Density-matrix bounds for thiourea (CH₄N₂S) as the C–N1 bond stretches, (6e, 6o)

The model geometry is C2, with these bond lengths in Å: each C–N 1.36; C–S 1.66; N1–H1, N2–H3 1.01; N1–H2, N2–H4 1.01. Angles: N2–C–N1 115°, H1–N1–C 116°, H2–N1–C 122°. Dihedrals: N2–C–N1–H1 174°, H2–N1–C–N2 19°, S–C–N1–H1 −6°. From there C–N1 is set to r = 1.36, 1.6, 2, 2.3, 2.7 and 3.4 Å, the pieces moving rigidly. At each point H is the Coulomb Hamiltonian of 6 electrons in the 6 natural orbitals of a singlet CASSCF/6-31G solution, with 17 inner orbitals kept full. This finite model is defined by its integrals in double precision, and its lower bounds say nothing about the continuum.

Orbitals at 1.36 Å (main atomic weights):
1: σ(C–N1); N1 2p 48%, C 2p 27%
2: σ(C–S); S 3p 48%, C 2p 33%
3: π(C–S); S 3p 58%, C 2p 34%
4: π*(C–N, C–S); C 2p 57%, S 3p 20%
5: σ*(C–S); S 3p 47%, C 2p 20%
6: σ*(C–N1); C 2p 36%, N1 2p 28%, N1 2s 15%

E(r) is H's lowest singlet eigenvalue, in millihartree (mEh) from −546.530 hartree. The correlation energy will mean its depth below the restricted Hartree–Fock solution of H that is reached from Φ, the closed-shell determinant of these orbitals with most weight in that state. How do the lower bounds hold up along this path, and do MP2 or coupled cluster fall below them?

Energy bounds are rounded outwards (lower ones down, upper ones up), and MP2, CCSD and CCSD(T) energies towards E. The bounds' gaps, and the percentages that follow, come from the printed numbers.

⟨H⟩ is linear in the one- and two-electron density matrices (the moments), so its minimum under conditions that every state obeys is a lower bound, here certified in interval arithmetic. The minimizing moments are called the optimum. With annihilators a, occupations n = a†a and their total N, ⟨B†B⟩ ≥ 0 for any linear combination B of monomials aa (D), a†a† (Q) or a†a (G). For aaa (T1) or a†aa (T2), the three-electron terms cancel in ⟨B†B + BB†⟩ ≥ 0. The moments are spin-invariant, and obey the sum rules ⟨X(N − 6)⟩ = ⟨XS_z⟩ = 0 for X = 1 or a†a.

Full CI gives the trial state Ψ, which is numerically exact, so the gaps below are the lower bounds' own slack.
r | natural occupations | weight of Φ | correlation energy | E ≤
1.36 Å | 1.98 1.97 1.97 0.03 0.03 0.02 | 0.96 | 61.8 | −62.756
1.6 Å | 1.97 1.97 1.95 0.05 0.04 0.03 | 0.95 | 75.7 | −38.416
2 Å | 1.97 1.94 1.89 0.11 0.06 0.03 | 0.90 | 99.8 | 39.247
2.3 Å | 1.97 1.93 1.73 0.27 0.07 0.03 | 0.82 | 129 | 81.393
2.7 Å | 1.97 1.93 1.27 0.73 0.07 0.03 | 0.60 | 206 | 95.275
3.4 Å | 1.97 1.93 1.06 0.94 0.07 0.03 | 0.50 | 263 | 92.947

Lower bounds, with each gap as a share of the correlation energy:
r | DQ | DQG | DQG+T1 | DQG+T1+T2
1.36 Å | −282 (355%) | −67.25 (7.3%) | −63.803 (1.7%) | −62.960 (0.33%)
1.6 Å | −305 (352%) | −44.56 (8.1%) | −39.837 (1.9%) | −38.717 (0.40%)
2 Å | −283 (323%) | 31.67 (7.6%) | 37.21 (2.0%) | 38.809 (0.44%)
2.3 Å | −259 (264%) | 73.27 (6.3%) | 79.03 (1.8%) | 80.858 (0.41%)
2.7 Å | −287 (186%) | 87.39 (3.8%) | 93.21 (1.0%) | 94.713 (0.27%)
3.4 Å | −293 (147%) | 85.50 (2.8%) | 91.134 (0.69%) | 92.407 (0.21%)
mean seconds | 0.09 | 0.2 | 0.3 | 2.0

Next is the DQG optimum, uncertified. An eigenvalue is the least value of a condition's mean square over B with coefficients of norm 1 (– if above −10⁻⁵).
r | DQG gap | largest difference from Ψ's occupations | T1 eigenvalue | T2 eigenvalue | gap closed by T1
1.36 Å | 4.494 | 0.0042 | −0.0041 | −0.0061 | 77%
1.6 Å | 6.144 | 0.0075 | −0.0071 | −0.011 | 77%
2 Å | 7.577 | 0.012 | −0.011 | −0.015 | 73%
2.3 Å | 8.123 | 0.015 | −0.013 | −0.019 | 71%
2.7 Å | 7.885 | 0.014 | −0.016 | −0.023 | 74%
3.4 Å | 7.447 | 0.013 | −0.016 | −0.024 | 76%

At 1.36 Å, Ψ has the leading weights |222000⟩ 0.963, |211110⟩ 0.011, |220200⟩ 0.0082 (digits are occupations of that point's natural orbitals, in order). The DQG optimum violates T1, for example on orbitals 1 [σ(C–N1)], 2 [σ(C–S)], 3 [π(C–S)] and 4 [π*(C–N, C–S)]. Take B₁ = a₄↑a₃↑a₂↑ and B₂ = a₄↑a₃↑a₁↑ (braces are anticommutators).
rounded mean of | Ψ | DQG
{B₁†, B₁} = n₂↑n₃↑n₄↑ + (1−n₂↑)(1−n₃↑)(1−n₄↑) = 1 − n₂↑ − n₃↑ − n₄↑ + n₂↑n₃↑ + n₂↑n₄↑ + n₃↑n₄↑ | 0.0005 | 0.0002
{B₂†, B₂} = n₁↑n₃↑n₄↑ + (1−n₁↑)(1−n₃↑)(1−n₄↑) | 0.0010 | −0.0003
{B₁†, B₂} = [n₃↑n₄↑ − (1−n₃↑)(1−n₄↑)]a†₂↑a₁↑ = −(1 − n₃↑ − n₄↑)a†₂↑a₁↑ | −0.0005 | −0.0012
The last column's −0.0003 for B₂ is already impossible, and the cross term makes it worse. For B = B₁ + B₂, ⟨B†B + BB†⟩ = 0.0002 − 0.0003 − 2×0.0012 = −0.0025, against 0.0005 in Ψ. Alone, this 2×2 block gives E ≥ −67.14, closing 2.4% of the gap.

That optimum also violates T2, for example on orbitals 2 [σ(C–S)], 3 [π(C–S)], 4 [π*(C–N, C–S)] and 5 [σ*(C–S)]. Take B₁ = a†₅↓a₅↑a₃↑ and B₂ = a†₄↓a₅↑a₂↑.
rounded mean of | Ψ | DQG
{B₁†, B₁} = n₃↑n₅↑(1−n₅↓) + (1−n₃↑)(1−n₅↑)n₅↓ = n₅↓ + n₃↑n₅↑ − n₃↑n₅↓ − n₅↑n₅↓ | 0.0080 | 0.0069
{B₂†, B₂} = n₂↑(1−n₄↓)n₅↑ + (1−n₂↑)n₄↓(1−n₅↑) | 0.0012 | 0.0001
{B₁†, B₂} = −[n₅↑ + (1−n₅↑)]a†₃↑a†₄↓a₅↓a₂↑ = −a†₃↑a†₄↓a₅↓a₂↑ | 0.0024 | 0.0036
In the last column the cross term's size exceeds the Cauchy–Schwarz limit √(0.0069×0.0001) = 0.0008. For B = B₁ − 2B₂, ⟨B†B + BB†⟩ = 0.0069 + 4×0.0001 − 4×0.0036 = −0.0071, against 0.0032 in Ψ. Alone, this 2×2 block gives E ≥ −67.15, closing 2.2% of the gap.

At 2.3 Å, where the DQG gap is largest in mEh, Ψ has the leading weights |222000⟩ 0.823, |220200⟩ 0.122, |202020⟩ 0.018. The DQG optimum violates T2, for example on orbitals 2 [π(C–S)], 3 [σ(C–N1)], 4 [σ*(C–N1)] and 5 [π*(C–N2, C–S)]. Take B₁ = a†₃↓a₄↓a₂↑ and B₂ = a†₃↓a₅↓a₃↑.
rounded mean of | Ψ | DQG
{B₁†, B₁} = n₂↑(1−n₃↓)n₄↓ + (1−n₂↑)n₃↓(1−n₄↓) = n₃↓ − n₂↑n₃↓ + n₂↑n₄↓ − n₃↓n₄↓ | 0.150 | 0.156
{B₂†, B₂} = n₃↑(1−n₃↓)n₅↓ + (1−n₃↑)n₃↓(1−n₅↓) | 0.006 | 0.000
{B₁†, B₂} = [(1−n₃↓) + n₃↓]a†₂↑a†₄↓a₅↓a₃↑ = a†₂↑a†₄↓a₅↓a₃↑ | 0.022 | 0.031
In the last column B₂ has a mean square of about zero, which by Cauchy–Schwarz leaves no room for such a cross term. For B = B₁ − 4B₂, ⟨B†B + BB†⟩ = 0.156 + 16×0.000 − 8×0.031 = −0.092, against 0.070 in Ψ. Alone, this 2×2 block gives E ≥ 73.63, closing 4.4% of the gap.

That optimum also violates T1, for example on orbitals 2 [π(C–S)], 3 [σ(C–N1)], 4 [σ*(C–N1)] and 5 [π*(C–N2, C–S)]. Take B₁ = a₄↑a₂↓a₂↑ and B₂ = a₅↑a₃↓a₂↑.
rounded mean of | Ψ | DQG
{B₁†, B₁} = n₂↑n₂↓n₄↑ + (1−n₂↑)(1−n₂↓)(1−n₄↑) = 1 − n₂↑ − n₂↓ − n₄↑ + n₂↑n₂↓ + n₂↑n₄↑ + n₂↓n₄↑ | 0.144 | 0.148
{B₂†, B₂} = n₂↑n₃↓n₅↑ + (1−n₂↑)(1−n₃↓)(1−n₅↑) | 0.006 | 0.001
{B₁†, B₂} = [n₂↑ + (1−n₂↑)]a†₂↓a†₄↑a₅↑a₃↓ = a†₂↓a†₄↑a₅↑a₃↓ | 0.022 | 0.031
In the last column the cross term's size exceeds the Cauchy–Schwarz limit √(0.148×0.001) = 0.012. For B = B₁ − 4B₂, ⟨B†B + BB†⟩ = 0.148 + 16×0.001 − 8×0.031 = −0.084, against 0.064 in Ψ. Alone, this 2×2 block gives E ≥ 73.47, closing 2.5% of the gap.

At 3.4 Å, Ψ has the leading weights |222000⟩ 0.501, |220200⟩ 0.441, |202020⟩ 0.011. The DQG optimum violates T1, for example on orbitals 2 [π(C–S)], 3, 4 [mixed] and 5 [π*(C–N2, C–S)]. Take B₁ = a₄↓a₄↑a₂↑ and B₂ = a₅↓a₄↑a₃↑.
rounded mean of | Ψ | DQG
{B₁†, B₁} = n₂↑n₄↑n₄↓ + (1−n₂↑)(1−n₄↑)(1−n₄↓) = 1 − n₂↑ − n₄↑ − n₄↓ + n₂↑n₄↑ + n₂↑n₄↓ + n₄↑n₄↓ | 0.463 | 0.468
{B₂†, B₂} = n₃↑n₄↑n₅↓ + (1−n₃↑)(1−n₄↑)(1−n₅↓) | 0.009 | 0.002
{B₁†, B₂} = [n₄↑ + (1−n₄↑)]a†₂↑a†₄↓a₅↓a₃↑ = a†₂↑a†₄↓a₅↓a₃↑ | −0.046 | −0.061
In the last column the cross term's size exceeds the Cauchy–Schwarz limit √(0.468×0.002) = 0.031. For B = B₁ + 5B₂, ⟨B†B + BB†⟩ = 0.468 + 25×0.002 − 10×0.061 = −0.092, against 0.228 in Ψ. Alone, this 2×2 block, the better of two tried, gives E ≥ 85.73, closing 3.1% of the gap.

MP2, CCSD (iterated from the CISD amplitudes) and CCSD(T) are floating-point values for the same H, on the restricted Hartree–Fock solution that Φ relaxes to. A value below a lower bound is marked with the first rung that shows it. Unmarked values lie above E.
r | HOMO–LUMO gap (hartree) | MP2 | CCSD | CCSD(T)
1.36 Å | 0.67 | −50.9 | −61.91 | −62.53
1.6 Å | 0.59 | −21.5 | −37.06 | −38.05
2 Å | 0.56 | 67.2 | 41.20 | 39.78
2.3 Å | 0.46 | 125.5 | 84.0 | 81.95
2.7 Å | 0.27 | 177.6 | 99.1 | 94.39 < DQG+T1+T2
3.4 Å | 0.18 | 166.4 | 97.2 | 89.6 < DQG+T1
CCSD(T) is below this H's exact energy at 2.7 Å and 3.4 Å, at 3.4 Å by at least 92.407 − 89.6 = 2.807 mEh (1.1% of the correlation energy).

One point's lower bound and another's upper bound enclose E(3.4 Å) − E(1.36 Å), which the trial energies put at 155.703.
conditions | at least | at most | width over that
DQG | 85.50 − (−62.756) = 148.256 | 92.947 − (−67.25) = 160.197 | 7.7%
DQG+T1 | 91.134 − (−62.756) = 153.89 | 92.947 − (−63.803) = 156.75 | 1.8%
DQG+T1+T2 | 92.407 − (−62.756) = 155.163 | 92.947 − (−62.960) = 155.907 | 0.48%
DQG proves that 1.36 Å is the lowest of these points in this orbital space, whereas DQ cannot rule out 1.6 Å, 2 Å, 2.3 Å, 2.7 Å or 3.4 Å.